Glauber dynamics of the three-state Potts model on the sawtooth chain

Every site of the sawtooth chain (each base site has 2 base bonds and 2 slanted bonds; each tip site has 2 slanted bonds) has a colour a, b or c. A configuration's weight has a factor 6 per base bond with equal colours, 5/6 per slanted bond with equal colours and 2 per a. At rate 1 each site is redrawn given the rest. Bound the generator's least nonzero decay rate Δ, for all large periodic systems whose length is a multiple of 6 cells.

All bounds and ranges are rounded outwards (lower limits down, upper ones up). The percentage width comes from the printed bounds.

Dobrushin's bound. A one-site difference between two coupled copies heals at rate 1. It spreads to a neighbour no faster than its influence, the total variation by which it changes that neighbour's law. So Δ ≥ 1 − Σ influence. Throughout, outside neighbours are treated as independent, even if shared or adjacent, which only adds cases. A site's law, as one neighbour (the partner) changes, with one row for each value of its odds, up to symmetry:
other neighbours | odds a:b:c without the partner | odds if the partner is a, b, c | influence (decimals rounded up)
base site, base bond (largest only):
base b, slanted ac | 10:36:5 | 60:36:5, 10:216:5, 5:18:15 | 4500/7777
base b, slanted ab | 5:15:3 | 10:5:1, 5:90:3, 5:15:18 | 475/784
base b, slanted cc | 72:216:25 | 432:216:25, 72:1296:25, 12:36:25 | 0.6095
base b, slanted bc | 12:30:5 | 72:30:5, 12:180:5, 2:5:5 | 0.6334
base b, slanted bb | 12:25:6 | 72:25:6, 2:25:1, 12:25:36 | 1875/2884
base site, slanted bond (largest only):
base ab, slanted a | 10:6:1 | 25:18:3, 10:5:1, 60:36:5 | 15/184
base ab, slanted c | 72:36:5 | 60:36:5, 72:30:5, 432:216:25 | 852/10807
base ab, slanted b | 12:5:1 | 10:5:1, 72:25:6, 72:30:5 | 61/824
base bc, slanted a | 5:18:18 | 25:108:108, 5:15:18, 5:18:15 | 3/38
base bc, slanted b | 2:5:6 | 5:15:18, 12:25:36, 2:5:5 | 67/876
tip site, slanted bond:
slanted a | 5:3:3 | 25:18:18, 10:5:6, 10:6:5 | 85/1281
slanted b | 12:5:6 | 10:5:6, 72:25:36, 12:5:5 | 16/231
With the largest influences rounded up, weighting base and tip sites 7:1 multiplies each term by the neighbour's weight over the site's, and 1 − max(2·0.6502 + (2/7)·16/231, 14·15/184) is about −0.32, so it fails.

Pairs. Minus the generator is a sum H of projectors hₓ = 1 − (conditional average over site x), which commute unless adjacent, so H² ≥ H + Σ{h,h′} over bonds. Also {h,h′} ≥ −c(th + h′/t) for any t > 0, with c the two sites' maximal correlation given the rest. The largest distinct values:
bond | their odds without each other | joint weights | c²
base | 12:25:6, 12:25:6 | [[144,50,12], [50,625,25], [12,25,36]] | 0.4085
base | 12:25:6, 12:30:5 | [[864,360,60], [300,4500,125], [72,180,180]] | 0.3973
base | 12:25:6, 72:216:25 | [[5184,2592,300], [1800,32400,625], [432,1296,900]] | 0.3819
base | 12:30:5, 12:30:5 | [[144,60,10], [60,900,25], [10,25,25]] | 0.3866
slanted | 10:6:1, 5:3:3 | [[250,180,180], [180,90,108], [30,18,15]] | 0.00502
slanted | 10:6:1, 12:6:5 | [[600,360,300], [432,180,180], [72,36,25]] | 0.00520
slanted | 72:36:5, 5:3:3 | [[600,432,432], [360,180,216], [50,30,25]] | 0.00485
slanted | 72:36:5, 12:6:5 | [[4320,2592,2160], [2592,1080,1080], [360,180,125]] | 0.00503
So c ≤ 0.6392 on base bonds and 0.0722 on slanted bonds. Then weighting base and tip sites 7:1 multiplies each term by the neighbour's weight over the site's, and 1 − max(2·0.6392 + (2/7)·0.0722, 14·0.0722) is about −0.30, so it fails.

Clusters. A semidefinite program shares the products in H² among the bonds and the connected sets of k sites, so that each set's Σb{h,h′} + Σah is ≥ 0 for every boundary. Then Δ ≥ 1 − Σa, summed over the sets that contain a site.
k | shapes | boundary cases | Δ ≥ (each a constant) | Δ ≥ (each a depends on the neighbours) | unknowns in the latter | seconds
2 | 2 | 225 | fails (≈ −0.29) | fails (≈ −0.019) | 117 | 0.2
3 | 4 | 1818 | fails (≈ −0.11) | 0.0413 | 492 | 47
Without the positive products of non-neighbours, k = 3 gives 0.00162.

Upper bound. Δ ≤ ⟨H²⟩/⟨H⟩ for any test function. Take Σεₓuₓ, with u = 1, 0, 0 on a, b, c and ε changing sign across slanted bonds only, of size 4:1 on base and tip sites. With dₓ = hₓuₓ, the ratio is 1 + 2Σ_bonds Re(ε*ε′)⟨dd′⟩/Σ_sites |ε|²⟨d²⟩. Each average lies between its extremes over all boundary conditions of a surrounding patch:
patch | ⟨d²⟩ base | ⟨d²⟩ tip | ⟨dd′⟩ base | ⟨dd′⟩ slanted | Δ ≤
7 sites (0.04 s) | 0.049 to 0.129 | 0.242 to 0.247 | −0.0539 to −0.0187 | 0.00325 to 0.00851 | 0.719
10 sites (0.09 s) | 0.055 to 0.103 | 0.242 to 0.246 | −0.046 to −0.0215 | 0.00369 to 0.00677 | 0.606
12 sites (0.3 s) | 0.0583 to 0.0942 | 0.242 to 0.245 | −0.0421 to −0.0227 | 0.00386 to 0.00623 | 0.551
Per cell, the last is 1 + (−32·0.0227 − 16·0.00386)/(16·0.0942 + 0.245). So 0.0413 ≤ Δ ≤ 0.551, a width of 93% of the upper bound.